Choosing N-representability conditions beyond P, Q and G: 7 electrons in 8 orbitals of the radical cation of oxirene with its C1–C2 bond stretched to 1.90 Å

C₂H₂O⁺, the radical cation of oxirene (SMILES C1=CO1, with its heavy atoms numbered from the left), with its C1–C2 bond stretched from 1.32 to 1.90 Å. Bond lengths in Å: C2–O 1.27; C1–H4 1.08. We keep 7 electrons in 8 localized ROHF/6-31G orbitals of the doublet, and freeze the other 14. Filled in the mean field: 1 = σ(C2–O), 2 = σ(C1–H4), 3 = σ(C1–C2). Half filled: 4 = p(C1). Empty: 5 = σ*(C1–C2), 6 = π*(C2–O), 7 = σ*(C1–H4), 8 = σ*(C2–O).

H = Σ h_pq E_pq + ½ Σ (pq|rs)(E_pq E_rs − δ_qr E_ps), where E_pq = a_p†a_q + b_p†b_q, and a and b annihilate up and down electrons. Our bounds are for this finite model, defined by these rounded integrals, with h_pq = h_qp, (pq|rs) = (qp|rs) = (rs|pq) and all others zero. Repulsion integrals under 15 were replaced by their mean field. All energies are in millihartree.
h11 = −4164, h22 = −3375, h33 = −2900, h44 = −2984, h55 = −2928, h66 = −2833, h77 = −2303, h88 = −2705, h12 = −24, h13 = 54, h15 = 50, h18 = −1, h23 = −73, h25 = −123, h27 = −282, h28 = 18, h35 = −126, h37 = −23, h38 = 39, h46 = 5, h57 = −6, h58 = −21, h78 = −14
(11|11) = 839, (11|22) = 281, (11|33) = 442, (11|44) = 361, (11|55) = 419, (11|66) = 522, (11|77) = 259, (11|88) = 732, (22|22) = 691, (22|33) = 273, (22|44) = 521, (22|55) = 480, (22|66) = 235, (22|77) = 635, (22|88) = 260, (33|33) = 516, (33|44) = 301, (33|55) = 373, (33|66) = 472, (33|77) = 250, (33|88) = 466, (44|44) = 578, (44|55) = 490, (44|66) = 285, (44|77) = 456, (44|88) = 330, (55|55) = 526, (55|66) = 347, (55|77) = 423, (55|88) = 395, (66|66) = 572, (66|77) = 220, (66|88) = 546, (77|77) = 673, (77|88) = 241, (88|88) = 705
(13|13) = 30, (15|15) = 30, (16|16) = 23, (18|18) = 174, (23|23) = 16, (24|24) = 71, (25|25) = 58, (27|27) = 145, (35|35) = 106, (36|36) = 37, (38|38) = 29, (45|45) = 25, (46|46) = 17, (47|47) = 30, (57|57) = 26, (58|58) = 18, (68|68) = 41
(11|13) = −43, (11|15) = −94, (11|18) = −81, (11|25) = 39, (11|27) = 42, (11|35) = −47, (11|37) = 18, (11|38) = −20, (11|58) = 36, (22|13) = 35, (22|15) = 29, (22|23) = 19, (22|27) = 38, (22|28) = −18, (22|35) = 120, (22|37) = −16, (22|46) = 29, (33|13) = −32, (33|18) = 69, (33|25) = 23, (33|27) = 35, (33|35) = −95, (33|37) = 18, (33|46) = −31, (44|13) = 29, (44|15) = 18, (44|18) = −34, (44|27) = 111, (44|35) = 103, (44|46) = 33, (55|13) = 23, (55|25) = 16, (55|27) = 102, (55|35) = 73, (55|46) = 15, (66|13) = −29, (66|15) = −40, (66|18) = 58, (66|25) = 31, (66|27) = 24, (66|35) = −92, (66|37) = 19, (66|46) = −38, (77|13) = 29, (77|15) = 24, (77|23) = 22, (77|27) = −45, (77|28) = −17, (77|35) = 100, (77|37) = −20, (77|46) = 24, (88|13) = −38, (88|15) = −77, (88|18) = −28, (88|25) = 35, (88|27) = 34, (88|35) = −72, (88|37) = 19, (88|58) = 21
(13|35) = 33, (13|38) = 21, (15|18) = 19, (15|35) = 20, (16|68) = 19, (18|35) = −43, (18|46) = −38, (18|58) = −37, (23|25) = 27, (23|57) = 17, (24|47) = 41, (25|37) = 17, (25|57) = 35, (27|35) = 35, (35|46) = 27, (36|68) = −16

How cheaply can we bound the energy E of the lowest doublet to within 7? The variational 2-RDM (two-electron reduced density matrix) lower bound, or bootstrap, is a semidefinite program. Its unknowns are the one- and two-body moments (expectation values), and it minimizes ⟨H⟩ under conditions that the true state meets. The moments that it finds, the minimizer, need not be those of any state. They can be taken real, and averaged over spin rotations and the changes of orbitals' signs that leave H unchanged. For an open shell, averaging over rotations makes the program smaller but the bound weaker. We start with the sum rules ⟨N⟩ = 7, ⟨E_pq N⟩ = 7⟨E_pq⟩ and ⟨S²⟩ = ¾, and with ⟨O†O⟩ ≥ 0 for every O that removes two electrons (the P condition), adds two (Q) or moves one (G). At each step we try further conditions, going on to larger ones, up to a limit, if none gains much. We shortlist them by their results, and from that list keep the cheapest that meets the target, or else the cheapest that gains at least nine tenths as much as the best.

For orbital 1, say, α1 = a1†a1, β1 = b1†b1, α1′ = 1 − α1, n1 = E11, m1 = 2 − n1, q1 = n1 − 1, S1 is its spin, and z1 and s1 project on zero and single occupation. A configuration lists the number of electrons in each orbital. The upper bound comes from a truncated configuration-interaction (CI) trial state, here multireference CISD (up to two electrons moved from 22210000 or 22200100), at −15691.85. Its main configurations, with their weights rounded down, are 22210000 82.4%, 22200100 7.1%, 22101100 5.1%, 22012000 1.3%, 22111000 1.1%, 22010200 0.68%. We build several such states with the help of full CI, which is affordable here, and pick one with a small error. Full CI also guides the search, by showing how much is left to gain. Numbers are computed in floating point unless they are called proved. Proved bounds are rounded outwards. Unproved energies and gains can be off by 1 in their last digit, as we round them so that they add up. Working uses the printed numbers, an expectation value given without working uses the unrounded moments, and a 0 may be a small number rounded.

Step 1. P, Q and G give −15720.42, which leaves a gap of 28.57. We show a few of the moments, rounded, in units of 10⁻⁴. We mostly pick ones that differ a lot from the trial state's, or that a test below depends on.
moment | meaning | trial state | minimizer
m3 | holes in σ(C1–C2) | 1117 | 2125
n6 | electrons in π*(C2–O) | 1417 | 2498
z2 | σ(C1–H4) empty | 62 | 162
m1n5 | holes in σ(C2–O) times electrons in σ*(C1–C2) | 40 | 190
m1n8 | holes in σ(C2–O) times electrons in σ*(C2–O) | 147 | 273
E53 | an electron from σ(C1–C2) to σ*(C1–C2) | 1926 | 2529
E32E75 | electrons from σ(C1–H4) to σ(C1–C2) and from σ*(C1–C2) to σ*(C1–H4) | −193 | −484
Against the trial state, the minimizer changes the terms of H that move no electrons by +66.4. Among the others, it saves most on moving an electron from σ(C1–C2) to σ*(C1–C2) (−37.1).

To find the numbered tests, we scan thousands of simple inequalities at the minimizer, and pick a few that it breaks, favouring short ones with a large estimated gain.

(1) X = α5 + α8 − α1′ takes integer values, so X(X − 1) ≥ 0.
⟨½X(X − 1)⟩ = ⟨α1′ − α1′α5 − α1′α8 + α5α8⟩ = 83 − 55 − 72 + 24 = −20, which is impossible. The trial state gives 1.

Erdahl's T2 condition is ⟨O†O + OO†⟩ ≥ 0 for any sum O of products of a creator followed by two annihilators. The three-body terms cancel.
(2) This tests the amplitude for moving an electron from σ(C1–H4) to σ*(C1–H4) with the T2 operators u = b2†a2a7, v = b3†a2a5 and w = b4†a2a4, writing (u,v) for ⟨u†v + vu†⟩.
(u,u) = ⟨α2β2′α7 + α2′β2α7′⟩ = ⟨α2′ − α2′β2′ − α2′α7 + β2′α7⟩ = 177 − 162 − 138 + 134 = 11
(v,v) = ⟨α2β3′α5 + α2′β3α5′⟩ = ⟨α2′ − α2′β3′ − α2′α5 + β3′α5⟩ = 177 − 84 − 106 + 319 = 306
(w,w) = ⟨α2α4β4′ + α2′α4′β4⟩ = ⟨α4 − α2′α4 + α2′β4 − α4β4⟩ = 3923 − 92 + 66 − 19 = 3878
(u,v) = ⟨−a7†b3†b2a5⟩ = 95
(u,w) = ⟨−a7†b4†b2a4⟩ = 420
(v,w) = ⟨−a5†b4†b3a4⟩ = 46
For O = 13u − 3v − w, (O,O) = 169(11) + 9(306) + 3878 − 78(95) − 26(420) + 6(46) = −9563, which is impossible. The trial state gives 3353. Mixing in 9563/12916 ≈ 74% of the trial state would repair it, so alone it can close at most that much of the gap.

T1 is like T2, but for products of three annihilators. Braces limit O to some orbitals. Three sets in braces give the orbitals for each of O's three factors. Doublet or quartet limits O to that spin.
A condition's cost is its number of Lagrange multipliers: one for an equation or inequality, and r(r + 1)/2 for each spin block with r rows, which makes 6304 for P, Q and G. Its least eigenvalue is that of its matrix at the current minimizer, in the moments' units, with a row for each distinct product of operators. Its gain is the rise in the bound when we add it and solve again.
To search for good orbitals for a type of condition, we estimate the gains of many choices, solve with up to three of the most promising, and list the best. Other candidates may just take the orbitals of a numbered test. In all we solve with 13 conditions, and list 8.
condition | cost | least eigenvalue | gain
(2) alone | 1 | – | 1.75
(1) alone | 1 | – | 0.30
(2) with any coefficients | 6 | −56 | 1.76
T1 on {2,4,5,7} | 220 | −50 | 2.54
quartet T1 on {1,2,3,4,5,7,8} | 630 | −41 | 1.06
T1 on {2,3,4,5,7} | 875 | −90 | 5.09
T2 on {2,3,4,7}†{2,7}{3,4,7} | 1200 | −59 | 2.60
quartet T2 on {2,3,4,5,7} | 1275 | −75 | 3.73
We keep T1 on {2,3,4,5,7}, and the gap falls to 23.48.

Step 2.
moment | meaning | trial state | minimizer
m3 | holes in σ(C1–C2) | 1117 | 2171
n6 | electrons in π*(C2–O) | 1417 | 2616
m1n5 | holes in σ(C2–O) times electrons in σ*(C1–C2) | 40 | 191
S1·S6 | spin correlation of σ(C2–O) and π*(C2–O) | 1 | 23
E53 | an electron from σ(C1–C2) to σ*(C1–C2) | 1926 | 2585

(3) The spin of π*(C2–O) can couple to σ(C2–O) only while that holds one electron, and S1·S6 is −¾ in a singlet and ¼ in a triplet. So S1·S6 ≤ ¼ s1.
⟨¼ s1 − S1·S6⟩ = ¼(30) − 23 = −15.5, which is impossible. The trial state gives 7.1. So alone it can close at most 15.5/22.6 ≈ 69% of the gap.

(4) X = α5 + β8 − α1′ takes integer values, so X(X − 1) ≥ 0.
⟨½X(X − 1)⟩ = ⟨α1′ − α1′α5 − α1′β8 + α5β8⟩ = 83 − 57 − 65 + 19 = −20, which is impossible. The trial state gives 11.4. So alone it can close at most 20/31.4 ≈ 64% of the gap.

Three-positivity is ⟨O†O⟩ ≥ 0 for every O with terms of degree one and three, with the three-body moments as new unknowns. Higher moments are chosen to make the least eigenvalue as large as possible, even where kept conditions share them.
We solve with 13 conditions, and list 8.
condition | cost | least eigenvalue | gain
(3) alone | 1 | – | 0.08
(4) alone | 1 | – | 0.15
(4) for every choice of orbitals | 168 | – | 0.21
T2 on {2,3,7,8}†{2}{3,5,7} | 378 | −30 | 0.78
quartet T1 on {1,2,3,4,5,6,8} | 630 | −31 | 0.67
T1 on {1,3,5,6,8} | 875 | −92 | 3.64
three-positivity on {1,3,8} | 1094 | −33 | 1.49
quartet T2 on {1,3,4,5,8} | 1275 | −42 | 1.92
We keep T1 on {1,3,5,6,8}, and the gap falls to 19.84.

Step 3. The unit is now 10⁻³.
moment | meaning | trial state | minimizer
m3 | holes in σ(C1–C2) | 112 | 214
n6 | electrons in π*(C2–O) | 142 | 252
z2 | σ(C1–H4) empty | 6 | 14
E53 | an electron from σ(C1–C2) to σ*(C1–C2) | 193 | 253
E32E75 | electrons from σ(C1–H4) to σ(C1–C2) and from σ*(C1–C2) to σ*(C1–H4) | −19 | −37

(5) This tests the amplitude for moving an electron from σ(C1–H4) to σ*(C1–H4) with the T2 operators u = b2†a2a7, v = b3†a2a5, w = b2†a3a7 and x = b4†a2a4.
(u,u) = ⟨α2β2′α7 + α2′β2α7′⟩ = ⟨α2′ − α2′β2′ − α2′α7 + β2′α7⟩ = 16 − 14 − 10 + 10 = 2
(v,v) = ⟨α2β3′α5 + α2′β3α5′⟩ = ⟨α2′ − α2′β3′ − α2′α5 + β3′α5⟩ = 16 − 10 − 8 + 29 = 27
(w,w) = ⟨β2′α3α7 + β2α3′α7′⟩ = ⟨α3′ − β2′α3′ + β2′α7 − α3′α7⟩ = 107 − 10 + 10 − 6 = 101
(x,x) = ⟨α2α4β4′ + α2′α4′β4⟩ = ⟨α4 − α2′α4 + α2′β4 − α4β4⟩ = 396 − 7 + 6 − 3 = 392
(u,v) = ⟨−a7†b3†b2a5⟩ = 8
(u,w) = ⟨−a3†a2 + a3†a2β2′ + a3†a2α7⟩ = −12 + 1 + 1 = −10
(u,x) = ⟨−a7†b4†b2a4⟩ = 33
(v,w) = 0
(v,x) = ⟨−a5†b4†b3a4⟩ = 10
(w,x) = 0
For O = 17u − 4v + 2w − x, (O,O) = 289(2) + 16(27) + 4(101) + 392 − 136(8) + 68(−10) − 34(33) − 16(0) + 8(10) − 4(0) = −1004, which is impossible. The trial state gives 429. So alone it can close at most 1004/1433 ≈ 70% of the gap.

We can ask that a few orbitals have a positive reduced density matrix, with only the electron numbers and spins that the other orbitals can complete. Its higher moments are new unknowns, shared with any other condition on those orbitals. A density matrix has a row for each allowed state.
We solve with 23 conditions, and list 12. From a long list like this one we also drop some at random, but never the best of all.
condition | cost | least eigenvalue | gain
(5) alone | 1 | – | 1.02
quartet T1 on {1,2,3,5,7,8} | 210 | −1.5 | 0.13
T1 on {3,5}{4,6}{1,3,5,8} | 355 | −11 | 0.81
T2 on {2,3,4}†{2,3}{4,5,7} | 837 | −3.9 | 1.20
density matrix of {3,4,5,6} | 944 | −0.48 | 3.47
three-positivity on {2,3,7} | 1094 | −2.2 | 0.50
quartet T2 on {2,3,4,5,7} | 1275 | −4.2 | 1.47
T1 on {2,3,4,5,6,7} | 2695 | −13 | 2.04
quartet T2 on {2,3,4,5,7}†{2,4,5,6,7}{3,4,5,6,7} | 2850 | −7.0 | 2.23
quartet T2 on {1,2,3,4,6,7}†{2,4,5,7}{1,3,4,5,7} | 3570 | −4.4 | 1.61
quartet T2 on {1,2,3,4,5,7} | 4095 | −4.5 | 1.76
T1 on {1,2,3,4,5,6,7} | 6958 | −15 | 2.97
We keep the density matrix of {3,4,5,6}, and the gap falls to 16.37.

Step 4. The unit is now 10⁻⁴.
moment | meaning | trial state | minimizer
n6 | electrons in π*(C2–O) | 1417 | 2464
s4 | p(C1) singly occupied | 8722 | 7790
z2 | σ(C1–H4) empty | 62 | 139
E53 | an electron from σ(C1–C2) to σ*(C1–C2) | 1926 | 2575
E32E75 | electrons from σ(C1–H4) to σ(C1–C2) and from σ*(C1–C2) to σ*(C1–H4) | −193 | −346
Against the trial state, the minimizer changes the terms of H that move no electrons by +53.8. Among the others, it saves most on moving an electron from σ(C1–C2) to σ*(C1–C2) (−27.0).

(6) This tests the amplitude for moving an electron from σ(C1–H4) to σ*(C1–H4) with the T2 operators u = b2†a2a7, v = b2†a2a3, w = b3†a2a5 and x = b4†a2a4.
(u,u) = ⟨α2β2′α7 + α2′β2α7′⟩ = ⟨α2′ − α2′β2′ − α2′α7 + β2′α7⟩ = 165 − 139 − 104 + 103 = 25
(v,v) = ⟨α2β2′α3 + α2′β2α3′⟩ = ⟨β2′ − α2′β2′ + α2′α3′ − β2′α3′⟩ = 165 − 139 + 66 − 96 = −4, which is already impossible
(w,w) = ⟨α2β3′α5 + α2′β3α5′⟩ = ⟨α2′ − α2′β3′ − α2′α5 + β3′α5⟩ = 165 − 96 − 87 + 225 = 207
(x,x) = ⟨α2α4β4′ + α2′α4′β4⟩ = ⟨α4 − α2′α4 + α2′β4 − α4β4⟩ = 3924 − 77 + 70 − 29 = 3888
(u,v) = ⟨−a7†a3α2′ + a7†a3β2′⟩ = −(−5) + 6 = 11
(u,w) = ⟨−a7†b3†b2a5⟩ = 80
(u,x) = ⟨−a7†b4†b2a4⟩ = 335
(v,w) = ⟨−a5†b2†b3a3⟩ = 16
(v,x) = ⟨−a3†b4†b2a4⟩ = −16
(w,x) = ⟨−a5†b4†b3a4⟩ = 70
For O = 12u − 4v − 3w − x, (O,O) = 144(25) + 16(−4) + 9(207) + 3888 − 96(11) − 72(80) − 24(335) + 24(16) + 8(−16) + 6(70) = −4893, which is impossible. The trial state gives 3558.

We solve with 11 conditions, and list 8.
condition | cost | least eigenvalue | gain
(6) with any coefficients | 10 | −29 | 0.52
three-positivity on {2,4,7} | 1094 | −26 | 0.45
T1 on {1,2,3,4,5,6,7} | 6958 | −91 | 1.60
T1 on {1,5,7}{2,3,5,6,8}{1,2,3,4,5,6,8} | 7590 | −44 | 1.18
T2 on {2,3,5,6,7}†{2,3,4,5}{2,4,5,7} | 7945 | −77 | 2.16
all of T1 | 15792 | −95 | 2.81
T2 on {1,2,3,4,5,6,7,8}†{2,3,4}{2,3,4,5,7} | 16824 | −59 | 2.66
quartet T2 | 25200 | −55 | 3.55
We keep quartet T2, and the gap falls to 12.82.

Step 5.
moment | meaning | trial state | minimizer
n6 | electrons in π*(C2–O) | 1417 | 2311
q4 | excess electrons in p(C1) | −1271 | −2074
s4 | p(C1) singly occupied | 8722 | 7899
E53 | an electron from σ(C1–C2) to σ*(C1–C2) | 1926 | 2522
E72 | an electron from σ(C1–H4) to σ*(C1–H4) | −218 | −252

We solve with 7 conditions, and list 6.
condition | cost | least eigenvalue | gain
density matrix of {2,4,5,7} | 944 | −0.58 | 1.36
quartet T1 | 1596 | −1.8 | 0.03
quartet T2 on {1,2,3,4,5,6,7} | 10878 | 0.31 | 0.00
all of T1 | 15792 | −55 | 1.05
T2 on {2,3,4,5,6,7,8}†{2,4,5,7}{2,3,4,5,7} | 16681 | −34 | 0.45
T2 on {1,2,3,4,5,6,8}†{3,4,5,8}{1,2,3,5,6,8} | 45402 | −52 | 1.19
We keep the density matrix of {2,4,5,7}, and the gap falls to 11.46.

Step 6.
moment | meaning | trial state | minimizer
n6 | electrons in π*(C2–O) | 1417 | 2263
q4 | excess electrons in p(C1) | −1271 | −2002
s4 | p(C1) singly occupied | 8722 | 7972
E53 | an electron from σ(C1–C2) to σ*(C1–C2) | 1926 | 2475
E81² | a pair from σ(C2–O) to σ*(C2–O) | −1056 | −1282

We solve with 5 conditions, and list 4.
condition | cost | least eigenvalue | gain
quartet T1 | 1596 | −1.6 | 0.03
T1 on {1,2,3,5,6,7,8} | 6958 | −12 | 0.30
three-positivity on {1,3,4,5,8} | 21330 | −25 | 0.90
T2 on {1,2,3,4,5,6,8}†{3,4,5,8}{1,2,3,5,6,8} | 45402 | −43 | 1.02
We keep T2 on {1,2,3,4,5,6,8}†{3,4,5,8}{1,2,3,5,6,8}, and the gap falls to 10.44.

Step 7.
moment | meaning | trial state | minimizer
n6 | electrons in π*(C2–O) | 1417 | 2226
q4 | excess electrons in p(C1) | −1271 | −1970
s4 | p(C1) singly occupied | 8722 | 7999
E53 | an electron from σ(C1–C2) to σ*(C1–C2) | 1926 | 2473
E72² | a pair from σ(C1–H4) to σ*(C1–H4) | −1339 | −1577
Against the trial state, the minimizer changes the terms of H that move no electrons by +41.8. Among the others, it saves most on moving an electron from σ(C1–C2) to σ*(C1–C2) (−21.9).

We solve with 4 conditions, and list 3.
condition | cost | least eigenvalue | gain
T1 on {1,2,3,4,5,7,8} | 6958 | −5.7 | 0.14
all of T1 | 15792 | −39 | 0.40
three-positivity on {1,3,4,5,8} | 21330 | −3.7 | 0.31
We keep all of T1, and the gap falls to 10.04.

In one more step we solve with 4 conditions, but the one that we would keep narrows the gap by only 4%. We stop without it.

T2′ extends T2 by letting each of its two squares add its own single annihilators, on any of the same orbitals, to O.
These seven additions cost 90032, and fall short of the target. Leaving out each addition in turn would lose 0.00, 0.00, 1.68, 0.33, 0.97, 0.67 and 0.40. For comparison, P, Q and G would leave 15.70 with all of T1 at a cost of 15792, or 7.11 with all of T2′ at a cost of 164856.

For the member of the multiplet with Sz = S, which S₊ annihilates, instead of the average over rotations, P, Q and G alone would cost 18200 and leave an energy gap of 23.09.

For the conditions that we kept, the Lagrange multipliers write H as a constant plus terms with nonnegative expectation values (a sum-of-squares certificate, too long to print). Rounding them and the trial state, checking in exact arithmetic and rounding the result outwards proves −15701.90 ≤ E ≤ −15691.85.
Evaluating the certificate in the trial state shows where the remaining gap is, rounded so as to add up: 0.56 in P, 0.49 in Q, 4.22 in G, 1.17 in the density matrix of {3,4,5,6}, 0.67 in quartet T2, 0.57 in the density matrix of {2,4,5,7}, 1.32 in T2 on {1,2,3,4,5,6,8}†{3,4,5,8}{1,2,3,5,6,8} and 1.04 in all of T1. The other conditions have under 0.01 each. Full CI gives −15696.59, so 4.74 of the gap is the trial state's own error.